A ladder of bounds on the lowest ¹Σ⁺, ³Σ⁺ and ³Π levels of LiH₃⁴⁺ (line with spacings R, 3R/2 and R, R = 1.5 bohr)

Two electrons move in the continuum around fixed nuclei: Li, H(1), H(2) and H(3) lie on a line in that order, with spacings R, 3R/2 and R, where R = 1.5. In atomic units Ĥ = h₁ + h₂ + 1/r₁₂, with h = −∇²/2 − 3/r_Li − 1/r_H(1) − 1/r_H(2) − 1/r_H(3). Energies omit the nuclear repulsion, 1/1.5 + 3/1.5 + 1/2.25 + 1/3.75 + 3/3.75 + 3/5.25 ≈ 4.749. The point group is C∞v, of whose rotations about the z axis only multiples of 45° are used to sort the states. In each of the sectors ¹Σ⁺ (totally symmetric), ³Σ⁺ and ³Π (transforming like x), the levels are E₀ ≤ E₁ ≤ …, with each multiplet counted once. Enclose E₀.

Bounds are rounded outwards (lower ones and ρ down, upper ones up). Percentage gaps come from the printed numbers.

The simplest bound unites the centres. With the hydrogen-like g_A = −∇²/2 − 6/r_A, h = (1/2)g_Li + (1/6)g_H(1) + (1/6)g_H(2) + (1/6)g_H(3), so dropping the repulsion and filling each g's shells gives at least −36 for singlets (1s²) and −22.5 for triplets (1s 2s). The states of h below −0.79 are counted by the eigenvalues above 1 of its Birman–Schwinger kernel. Expanding that in 2024 Sturmians, with a bound on the rest, shows that eigenvalue number 32 is at most 0.976, so there are only 31: 11×σ + 6×π + 3×δ + φ. Gaussian orbitals |i⟩ approximate those, and 2×π + 5×σ more allow for correlation. Bounds on their residuals prove h ≥ Σ eᵢ|i⟩⟨i| − 0.79(1 − P), where P projects on all 40. These are the main ones used below, with their radius about the centre of charge, their mean inverse distance from each kind of centre (which shows where they sit) and their e:

orbital | √⟨r²⟩ | ⟨1/r_Li⟩ | ⟨1/r_H(1)⟩ | ⟨1/r_H(2)⟩ | ⟨1/r_H(3)⟩ | e
1σ | 1.81 | 2.99 | 0.69 | 0.27 | 0.19 | −5.641
2σ | 1.27 | 0.77 | 1.34 | 0.45 | 0.27 | −2.857
3σ | 2.55 | 0.32 | 0.47 | 1.12 | 0.76 | −2.307
1π | 2.13 | 0.79 | 0.61 | 0.29 | 0.20 | −2.144
4σ | 2.9 | 0.80 | 0.43 | 0.23 | 0.18 | −1.909
5σ | 2.9 | 0.41 | 0.48 | 0.58 | 0.80 | −1.681
2π | 2.6 | 0.41 | 0.47 | 0.45 | 0.32 | −1.545
3π | 3.5 | 0.35 | 0.39 | 0.37 | 0.34 | −1.214
4π | 3.8 | 0.38 | 0.33 | 0.27 | 0.23 | −1.146

¹Σ⁺ has 16·17/2 (σ⊗σ) + 8·9/2 (π⊗π) + 3·4/2 (δ⊗δ) + 1·2/2 (φ⊗φ) = 179 configurations. ³Σ⁺ has 16·15/2 (σ⊗σ) + 8·7/2 (π⊗π) + 3·2/2 (δ⊗δ) = 151 configurations. ³Π has 16·8 (σ⊗π) + 8·3 (π⊗δ) + 3·1 (δ⊗φ) = 155 configurations. Without repulsion a configuration has its bare energy, the sum of its e. A state with an electron outside P is only known to lie above −5.641 − 0.79 = −6.431, a ceiling on every bound from these orbitals. Bazley's projection restores part of the repulsion: by Cauchy–Schwarz, 1/r₁₂ is at least the operator that is (Q r₁₂ Q)⁻¹ on a set Q of configurations and 0 elsewhere, so that replacement lowers every level.

Alone in Q, a configuration is lifted by 1/⟨r₁₂⟩, which is less than its true ⟨1/r₁₂⟩, while the others stay at their bare energies. The lowest few are:

sector | configuration | bare | ⟨r₁₂⟩ | bare + 1/⟨r₁₂⟩ | ⟨1/r₁₂⟩
¹Σ⁺ | (1σ)² | −5.641 − 5.641 = −11.282 | 0.7335 | −9.92 | 1.87
¹Σ⁺ | 1σ 2σ | −5.641 − 2.857 = −8.498 | 1.748 | −7.93 | 0.773
¹Σ⁺ | 1σ 3σ | −5.641 − 2.307 = −7.948 | 3.903 | −7.69 | 0.324
¹Σ⁺ | 1σ 4σ | −5.641 − 1.909 = −7.550 | 1.846 | −7.01 | 0.766
³Σ⁺ | 1σ 2σ | −5.641 − 2.857 = −8.498 | 1.830 | −7.95 | 0.645
³Σ⁺ | 1σ 3σ | −5.641 − 2.307 = −7.948 | 3.916 | −7.69 | 0.303
³Σ⁺ | 1σ 4σ | −5.641 − 1.909 = −7.550 | 1.898 | −7.02 | 0.635
³Σ⁺ | 1σ 5σ | −5.641 − 1.681 = −7.322 | 3.849 | −7.06 | 0.363
³Π | 1σ 1π | −5.641 − 2.144 = −7.785 | 1.697 | −7.20 | 0.709
³Π | 1σ 2π | −5.641 − 1.545 = −7.186 | 3.178 | −6.87 | 0.391
³Π | 1σ 3π | −5.641 − 1.214 = −6.855 | 3.729 | −6.59 | 0.351
³Π | 1σ 4π | −5.641 − 1.146 = −6.787 | 3.584 | −6.51 | 0.356

With Q made of all configurations of the lowest orbitals (51 s in all), each sector's first two levels are bounded as follows:

orbitals | size of Q in ¹Σ⁺ | E₀ ≥ | E₁ ≥ | size of Q in ³Σ⁺ | E₀ ≥ | E₁ ≥ | size of Q in ³Π | E₀ ≥ | E₁ ≥
1 | 1 | −9.919 | −8.498 | 0 | −8.498 | −7.948 | 0 | −7.785 | −7.186
2 | 3 | −9.901 | −7.948 | 1 | −7.952 | −7.948 | 0 | −7.785 | −7.186
3 | 6 | −9.899 | −7.911 | 3 | −7.951 | −7.662 | 0 | −7.785 | −7.186
5 | 7 | −9.895 | −7.910 | 3 | −7.951 | −7.662 | 3 | −7.195 | −7.186
7 | 16 | −9.867 | −7.905 | 10 | −7.945 | −7.646 | 5 | −7.192 | −7.186
12 | 25 | −9.863 | −7.903 | 16 | −7.943 | −7.646 | 14 | −7.190 | −6.855
18 | 47 | −9.857 | −7.899 | 34 | −7.939 | −7.644 | 36 | −7.179 | −6.845
31 | 94 | −9.848 | −7.896 | 73 | −7.937 | −7.641 | 87 | −7.177 | −6.841
36 | 121 | −9.813 | −7.892 | 97 | −7.934 | −7.640 | 123 | −7.162 | −6.834
40 | 179 | −9.714 | −7.874 | 151 | −7.923 | −7.632 | 155 | −7.158 | −6.833

For a normalized ψ of K symmetrized correlated Gaussians, λ = ⟨Ĥ⟩ is an upper bound and r = (Ĥ − λ)ψ is the residual. If λ < ρ ≤ E₁, then (Ĥ − E₀)(Ĥ − ρ) ≥ 0, which gives Temple's E₀ ≥ λ − ‖r‖²/(ρ − λ). Even with half its kinetic energy, h is certified to stay above −11.9. So with T the electrons' kinetic energy and any s > 0, Ĥ + c ≥ (T + s)/2 for c = 23.8 + s/2. Dividing the product by Ĥ + c discounts the residual's short wavelengths, and gives the weighted bound E₀ ≥ λ − μ(ρ + c)/(ρ − λ) for a certified μ ≥ 2⟨r|(T + s)⁻¹|r⟩. Both norms are rounded up far enough to cover the rounding of λ.

¹Σ⁺ has ρ = −7.874, s = 5 and c = 26.3:

K | λ | ‖r‖² | μ | Temple's bound | weighted bound | seconds
2 | −9.359 | 35.7 | 0.403 | −33.4 | −14.360 | 0.1
4 | −9.507 | 23.0 | 0.115 | −23.6 | −10.805 | 0.2
8 | −9.550 | 13.2 | 0.0282 | −17.43 | −9.861 | 0.5
16 | −9.5613 | 6.14 | 0.00522 | −13.21 | −9.6184 | 1.0
32 | −9.56324 | 2.72 | 0.000507 | −11.18 | −9.56878 | 2.3
64 | −9.563428 | 0.949 | 4.01×10⁻⁵ | −10.126 | −9.563866 | 5.9
128 | −9.5634423 | 0.405 | 3.05×10⁻⁶ | −9.804 | −9.5634756 | 18

In the last row ρ − λ = 1.6894423, so the weighted bound subtracts 3.05×10⁻⁶·18.426/1.6894423 ≤ 0.0000333.

³Σ⁺ has ρ = −7.632, s = 5 and c = 26.3:

K | λ | ‖r‖² | μ | Temple's bound | weighted bound | seconds
4 | −7.783 | 17.3 | 0.127 | −122.4 | −23.484 | 0.2
8 | −7.855 | 13.1 | 0.0696 | −66.6 | −13.682 | 0.5
16 | −7.893 | 7.44 | 0.0255 | −36.4 | −9.717 | 1.0
32 | −7.906 | 4.54 | 0.00650 | −24.5 | −8.349 | 2.2
64 | −7.9095 | 2.07 | 0.000806 | −15.37 | −7.9638 | 5.8
128 | −7.90991 | 0.713 | 6.89×10⁻⁵ | −10.48 | −7.91454 | 17
256 | −7.909944 | 0.340 | 7.91×10⁻⁶ | −9.14 | −7.910476 | 58

In the last row ρ − λ = 0.277944, so the weighted bound subtracts 7.91×10⁻⁶·18.668/0.277944 ≤ 0.000532.

³Π has ρ = −6.833, s = 5 and c = 26.3 (its Gaussians also reach ³Φ, which Bazley's bound puts above −6.431):

K | λ | ‖r‖² | μ | Temple's bound | weighted bound | seconds
4 | −7.074 | 16.4 | 0.0940 | −75.2 | −14.667 | 0.3
8 | −7.117 | 7.34 | 0.0272 | −33.0 | −8.982 | 0.7
16 | −7.135 | 5.80 | 0.00816 | −26.4 | −7.661 | 1.7
32 | −7.1397 | 2.61 | 0.00142 | −15.65 | −7.2299 | 3.8
64 | −7.1404 | 1.17 | 0.000262 | −10.95 | −7.1570 | 9.6
128 | −7.14049 | 0.514 | 5.18×10⁻⁵ | −8.82 | −7.14377 | 29
256 | −7.140517 | 0.473 | 1.34×10⁻⁵ | −8.68 | −7.141366 | 110

In the last row ρ − λ = 0.307517, so the weighted bound subtracts 1.34×10⁻⁵·19.467/0.307517 ≤ 0.000849.

Here are the lower bounds together. In brackets is each one's gap to the best upper bound, relative to the ionization energy (the ion's ground energy, from a separate trial function, less this level's upper bound: −5.634 + 9.563 = 3.929 for ¹Σ⁺, −5.634 + 7.909 = 2.275 for ³Σ⁺, −5.634 + 7.140 = 1.506 for ³Π).

method | ¹Σ⁺ | ³Σ⁺ | ³Π
united centres | −36 (673%) | −22.5 (641%) | −22.5 (1020%)
bare | −11.282 (44%) | −8.498 (26%) | −7.785 (43%)
Bazley, one configuration | −9.919 (9.0%) | −7.952 (1.8%) | −7.196 (3.7%)
Bazley, 40 orbitals | −9.714 (3.8%) | −7.923 (0.57%) | −7.158 (1.2%)
Temple | −9.804 (6.1%) | −9.14 (54%) | −8.68 (102%)
weighted | −9.5634756 (0.00085%) | −7.910476 (0.023%) | −7.141366 (0.056%)
E₀ ∈ | [−9.5634756, −9.5634423] | [−7.910476, −7.909944] | [−7.141366, −7.140517]

³Σ⁺ − ¹Σ⁺ is in [1.6529663, 1.6535316], and the first row whose bound on ³Σ⁺ proves that order is "bare". ³Π − ¹Σ⁺ is in [2.4220763, 2.4229586], and the first row whose bound on ³Π proves that order is "bare". Adding at least 4.749 for the centres puts ¹Σ⁺ above −4.815, at least 2.407 above separated ground-state Li⁺ + H⁺ + H⁺ + H⁺ (at most −(3 − 5/16)² ≤ −7.222, by a screened 1s² trial function). Adding at least 4.749 for the centres puts ³Σ⁺ above −3.162, at least 1.838 above separated ground-state Li²⁺ + H + H⁺ + H⁺ (−9/2 − 1/2 = −5). The lowest triplet is ³Σ⁺, as the same methods give ³Π ≥ −7.141366, ³Δ ≥ −6.575 and at least −6.431 in every other sector. The last trial functions have these means, which are not bounds (Σ runs over the electrons, and equivalent centres are averaged):

state | kinetic energy | r₁₂ | 1/r₁₂ | Σ1/r_Li | Σ1/r_H(1) | Σ1/r_H(2) | Σ1/r_H(3)
¹Σ⁺ | 7.193 | 0.877 | 1.546 | 5.322 | 1.407 | 0.544 | 0.386
³Σ⁺ | 5.465 | 2.49 | 0.495 | 3.539 | 1.749 | 0.935 | 0.571
³Π | 5.248 | 2.18 | 0.558 | 3.560 | 1.257 | 0.593 | 0.417